Symmetry sectors of the t–J model on the complete bipartite graph of 2 + 3 sites

The bonds ⟨ij⟩ are 1–3, 1–4, 1–5, 2–3, 2–4, 2–5. N electrons, at most one to a site, hop with amplitude −t and interact by Σ J(Sᵢ·Sⱼ − nᵢnⱼ/4). Enclose the lowest eigenvalue E₀, and find its symmetry, for
  (a) N = 4; t = 1; J = 1
  (b) N = 4; t = 2; J = 1

Bounds are rounded outwards (lower ones down, upper ones up), and the distance from E₀ to the levels of any other sector is rounded down.

(a) Label an empty site 0, and order the creation operators by site, ↑ before ↓. A symmetry relabels them, and reordering gives a sign. Take Sᶻ = 0, which every multiplet has. Split the 30 states by their signs under the site swap (1 2)(3 4), the site swap (1 2) and ↑ ↔ ↓. In a sector, the amplitudes of a few configurations fix the rest, and each row below gives Hψ at one of them.

Sector (+ + +), on ↑↓↑↓0, ↑↓↑0↓, ↑0↑↓↓: [[−1, 0, −2], [0, −1, 1], [−1, 1, −3/2]]. Each diagonal entry, less the sizes of the rest of its row, gives the start of a Gershgorin disc: −3, −2, −7/2. So no level is below −7/2.

Sector (+ + −), on ↑↓↑0↓, ↑0↑↓↓: [[−1, 1], [1, −1/2]]. Gershgorin's discs start at −2, −3/2. So no level is below −2.

Sector (+ − +), on ↑↑↓↓0, ↑↑↓0↓, ↑↓↑↓0, ↑↓↑0↓, ↑0↑↓↓, ↑0↓↓↑: [[−2, 0, 2, 0, 0, −2], [0, −2, 0, 2, 2, 0], [1, 0, −1, 0, −2, 0], [0, 1, 0, −1, 1, 1], [0, 1, −1, 1, −1/2, 1/2], [−1, 0, 0, 2, 1, −1]]. Its characteristic polynomial is x⁶ + (15/2)x⁵ + 9x⁴ − (81/2)x³ − 90x² − 27x = x(x + 3)(x² − 6)(x² + (9/2)x + 3/2). The factor x² + (9/2)x + 3/2 first vanishes at −9/4 − √57/4 ≈ −4.14 and x² − 6 first vanishes at −√6 ≈ −2.45. The lowest root is −9/4 − √57/4 ≈ −4.1375.

Sector (+ − −), on ↑↑↓↓0, ↑↑↓0↓, ↑↓↑0↓, ↑0↑↓↓, ↑0↓↓↑: [[−2, 0, 0, 0, −2], [0, −2, 0, 2, 0], [0, 0, −1, 1, −1], [0, 1, 1, −3/2, −1/2], [−1, 0, −2, −1, −1]]. Its polynomial is x⁵ + (15/2)x⁴ + (29/2)x³ − 6x² − 31x − 14 = (x² + 4x + 2)(x³ + (7/2)x² − (3/2)x − 7). At x = −3.32 − u, x³ + (7/2)x² − (3/2)x − 7 is −(u³ + 6.46u² + 8.3272u + 0.0359…), which has no zero for u ≥ 0. The lowest root is −2 − √2 ≈ −3.4142.

Sector (− + +), on ↑↓↑0↓, ↑0↑↓↓, ↑0↓↓↑: [[−1, 1, −1], [1, −1/2, 1/2], [−2, 1, −1]]. Gershgorin's discs start at −3, −2, −4. So no level is below −4.

Sector (− + −), on ↑↓↑↓0, ↑↓↑0↓, ↑0↑↓↓, ↑0↓↓↑: [[−1, 0, −2, 0], [0, −1, 1, 1], [−1, 1, −3/2, −1/2], [0, 2, −1, −1]]. Gershgorin's discs start at −3, −3, −4, −4. So no level is below −4.

Sector (− − +), on ↑↑↓0↓, ↑↓↑0↓, ↑0↑↓↓: [[−2, 2, −2], [1, −1, 1], [−1, 1, −3/2]]. Its polynomial is x³ + (9/2)x² + (3/2)x = x(x² + (9/2)x + 3/2). The lowest root is −9/4 − √57/4 ≈ −4.1375.

Sector (− − −), on ↑↑↓0↓, ↑↓↑↓0, ↑↓↑0↓, ↑0↑↓↓: [[−2, 0, 0, −2], [0, −1, 0, −2], [0, 0, −1, 1], [−1, −1, 1, −1/2]]. Gershgorin's discs start at −4, −3, −2, −7/2. So no level is below −4.

So E₀ = −9/4 − √57/4 ≈ −4.1375, in sectors (+ − +) and (− − +). Every level of the other sectors is at least 0.13 higher. A bound from the fully symmetric sector alone would have been false.

(b) Split the 30 states by their signs under the site swap (1 2)(3 4), the site swap (1 2) and ↑ ↔ ↓.

Sector (+ + +), on ↑↓↑↓0, ↑↓↑0↓, ↑0↑↓↓: [[−1, 0, −4], [0, −1, 2], [−2, 2, −3/2]]. Gershgorin's discs start at −5, −3, −11/2. So no level is below −11/2.

Sector (+ + −), on ↑↓↑0↓, ↑0↑↓↓: [[−1, 2], [2, −1/2]]. Gershgorin's discs start at −3, −5/2. So no level is below −3.

Sector (+ − +), on ↑↑↓↓0, ↑↑↓0↓, ↑↓↑↓0, ↑↓↑0↓, ↑0↑↓↓, ↑0↓↓↑: [[−2, 0, 2, 0, 0, −4], [0, −2, 0, 2, 4, 0], [1, 0, −1, 0, −4, 0], [0, 1, 0, −1, 2, 2], [0, 2, −2, 2, −1/2, 1/2], [−2, 0, 0, 4, 1, −1]]. Its polynomial is x⁶ + (15/2)x⁵ − 18x⁴ − (405/2)x³ − 144x² + 540x = x(x + 3)(x² − 24)(x² + (9/2)x − 15/2). The factor x² + (9/2)x − 15/2 first vanishes at −9/4 − √201/4 ≈ −5.79 and x² − 24 first vanishes at −2√6 ≈ −4.90. The lowest root is −9/4 − √201/4 ≈ −5.7944.

Sector (+ − −), on ↑↑↓↓0, ↑↑↓0↓, ↑↓↑0↓, ↑0↑↓↓, ↑0↓↓↑: [[−2, 0, 0, 0, −4], [0, −2, 0, 4, 0], [0, 0, −1, 2, −2], [0, 2, 2, −3/2, −1/2], [−2, 0, −4, −1, −1]]. Its polynomial is x⁵ + (15/2)x⁴ − (13/2)x³ − 111x² − 58x + 124 = (x² + 4x − 4)(x³ + (7/2)x² − (33/2)x − 31). At x = −5.48 − u, x³ + (7/2)x² − (33/2)x − 31 is −(u³ + 12.94u² + 35.2312u + 0.0401…), and at x = −5.47 it has the other sign, about 0.31. The factor x² + 4x − 4 first vanishes at −2 − 2√2 ≈ −4.83. So the lowest root lies between −5.48 and −5.47.

Sector (− + +), on ↑↓↑0↓, ↑0↑↓↓, ↑0↓↓↑: [[−1, 2, −2], [2, −1/2, 1/2], [−4, 1, −1]]. Its polynomial is x³ + (5/2)x² − (21/2)x = x(x² + (5/2)x − 21/2). The lowest root is −5/4 − √193/4 ≈ −4.7231.

Sector (− + −), on ↑↓↑↓0, ↑↓↑0↓, ↑0↑↓↓, ↑0↓↓↑: [[−1, 0, −4, 0], [0, −1, 2, 2], [−2, 2, −3/2, −1/2], [0, 4, −1, −1]]. Its polynomial is x⁴ + (9/2)x³ − 13x² − (63/2)x + 49 = (x² + 3x − 14)(x² + (3/2)x − 7/2). The factor x² + 3x − 14 first vanishes at −3/2 − √65/2 ≈ −5.53 and x² + (3/2)x − 7/2 first vanishes at −3/4 − √65/4 ≈ −2.77. The lowest root is −3/2 − √65/2 ≈ −5.5311.

Sector (− − +), on ↑↑↓0↓, ↑↓↑0↓, ↑0↑↓↓: [[−2, 2, −4], [1, −1, 2], [−2, 2, −3/2]]. Its polynomial is x³ + (9/2)x² − (15/2)x = x(x² + (9/2)x − 15/2). The lowest root is −9/4 − √201/4 ≈ −5.7944.

Sector (− − −), on ↑↑↓0↓, ↑↓↑↓0, ↑↓↑0↓, ↑0↑↓↓: [[−2, 0, 0, −4], [0, −1, 0, −4], [0, 0, −1, 2], [−2, −2, 2, −1/2]]. Its polynomial is x⁴ + (9/2)x³ − 13x² − (95/2)x − 31 = (x + 1)(x³ + (7/2)x² − (33/2)x − 31). At x = −5.48 − u, x³ + (7/2)x² − (33/2)x − 31 is −(u³ + 12.94u² + 35.2312u + 0.0401…), and at x = −5.47 it is about 0.31. The factor x + 1 vanishes at −1. So the lowest root lies between −5.48 and −5.47.

So E₀ = −9/4 − √201/4 ≈ −5.7944, in sectors (+ − +) and (− − +). Every level of the other sectors is at least 0.26 higher. A bound from the fully symmetric sector alone would have been false.